Consistent marginals for the spin-(½, 3/2) Ising sawtooth chain with single-ion anisotropy and a field along z

Each cell n ∈ ℤ has spins aₙ and bₙ of lengths ½ and 3/2 (ħ = 1), and

H = Σₙ [aˣₙbˣₙ + bˣₙaˣₙ₊₁ + 2 [aˣₙaˣₙ₊₁ + (bᶻₙ)²] − 0.5 (aᶻₙ + bᶻₙ)].

Bound the ground-state energy per cell, e, by requiring a cluster's density matrix to look translation invariant.

Gaps and percentages come from the printed, rounded numbers, unless stated otherwise.

On the consecutive sites a₁, b₁, a₂, b₂ (written a₁…b₂), sharing each term equally among its copies gives

K = (1/2) (aˣ₁bˣ₁ + aˣ₂bˣ₂) + bˣ₁aˣ₂ + 2 aˣ₁aˣ₂ + (bᶻ₁)² + (bᶻ₂)² − (1/4) (aᶻ₁ + aᶻ₂ + bᶻ₁ + bᶻ₂),

whose translates add up to H. The sectors of K begin at −0.657404 for even parity of the number of steps down from all spins up and −0.638 for odd. So e ≥ −0.6575 (bounds are verified and rounded outwards). Averaged over translations, the true state has the same reduced density matrix (marginal) on a₁b₁ and a₂b₂, and minimizing ⟨K⟩ under that condition raises the bound to −0.39291. To see what matters, each row below requires one more operator to have the same mean on all its copies in the cluster. Each was picked for its gain and simplicity, from up to 13 tried at that step. Any last rows that gained almost nothing are left out.

operator | copies' means in the previous optimal density matrix | e ≥ | part of the full gain so far | lost if only this row is dropped (from unrounded values)
aˣₙbˣₙ | 0.41, −0.51 | −0.4739 | 69% | 94%
(bᶻₙ)² | 0.310, 0.252 | −0.4483 | 79% | 7%
bᶻₙ | 0.34, 0.50 | −0.4166 | 91% | 13%
aᶻₙbᶻₙ | 0.197, 0.156 | −0.4098 | 94% | 4%
(bᶻₙ)³ | 0.129, 0.071 | −0.4079 | 94% | 1%
aᶻₙ(bᶻₙ)³ | 0.043, 0.061 | −0.4048 | 96% | 1%

The multipliers of these conditions add terms that cancel between translates. Rounded, they give the certificate

K′ = aˣ₁bˣ₁ + bˣ₁aˣ₂ + 2 aˣ₁aˣ₂ + 2 (bᶻ₁)² − 0.25 aᶻ₁ − 0.25 aᶻ₂ − 0.67 bᶻ₁ + 0.17 bᶻ₂ + 0.49 aᶻ₁bᶻ₁ − 0.49 aᶻ₂bᶻ₂ + 0.09 (bᶻ₁)³ − 0.09 (bᶻ₂)³ − 0.27 aᶻ₁(bᶻ₁)³ + 0.27 aᶻ₂(bᶻ₂)³.

The sectors of K′ begin at −0.4160 for even parity and −0.413 for odd. So e ≥ −0.4160. The last row's −0.4048 uses the multipliers before rounding, and the full −0.39291 uses all the conditions, in separate certificates.

Matrix-product states of bond dimension χ give e ≤ −0.38713 (χ = 2) and −0.38765 (χ = 4 to 32). The best product state found has −0.28125, so the correlation energy is about 0.10640. The table's three lower bounds impose no condition, equal means for the terms of H, and equal marginals. The gap from the third to −0.38765 is given relative to the correlation energy.

best cluster tried of each length | states | no condition | terms of H | marginals | gap | time
a₁b₁a₂ | 16 | −0.422 | −0.422 | −0.422 | 32% | 0.03 s
a₁…b₂ | 64 | −0.6575 | −0.415 | −0.39291 | 4.9% | 0.05 s
a₁…a₃ | 128 | −0.4096 | −0.3925 | −0.3887 | 0.99% | 0.1 s
a₁…b₃ | 512 | −0.516 | −0.3923 | −0.38812 | 0.44% | 4 s

Hence −0.38812 ≤ e ≤ −0.38765. The lower bound comes from the marginals on a₁…b₃, by a separate certificate that is not printed. On a₁…b₃, operators outside H close 90% of the gap left at −0.3923.

uncertified mean (a selection) | optimum on 4 spins | on 6 | trial state
aˣₙbˣₙ | −0.214 | −0.241 | −0.247
bˣₙaˣₙ₊₁ | −0.214 | −0.241 | −0.247
aˣₙaˣₙ₊₁ | −0.061 | −0.038 | −0.033
(bᶻₙ)² | 0.271 | 0.274 | 0.274
aᶻₙ | 0.366 | 0.360 | 0.359
bᶻₙ | 0.404 | 0.395 | 0.393
aᶻₙbᶻₙ | 0.171 | 0.174 | 0.175
(bᶻₙ)³ | 0.122 | 0.122 | 0.122

The optimum has entropy under 0.01 bits on a₁…b₂ but 0.81 on a₁b₁, a drop that no translation-invariant state can have. On a₁…b₃ the drop is 0.81 bits.

With coefficient g on O = aᶻₙ + bᶻₙ, equal marginals within a₁…a₃ and freshly optimized trial states with χ ≤ 16 give:

g | e ≥ | e ≤ | product state | gap | ⟨O⟩ at the optimum | in the trial state
−0.25 | −0.2164 | −0.2152 | −0.1819 | 3.6% | 0.576 | 0.595
−0.5 | −0.3887 | −0.38765 | −0.28125 | 0.99% | 0.759 | 0.752
−0.75 | −0.5880 | −0.5854 | −0.4453 | 1.9% | 0.828 | 0.824
−1 | −0.8008 | −0.7974 | −0.6250 | 2.0% | 0.871 | 0.869
−1.5 | −1.2503 | −1.2468 | −1.0312 | 1.6% | 0.921 | 0.922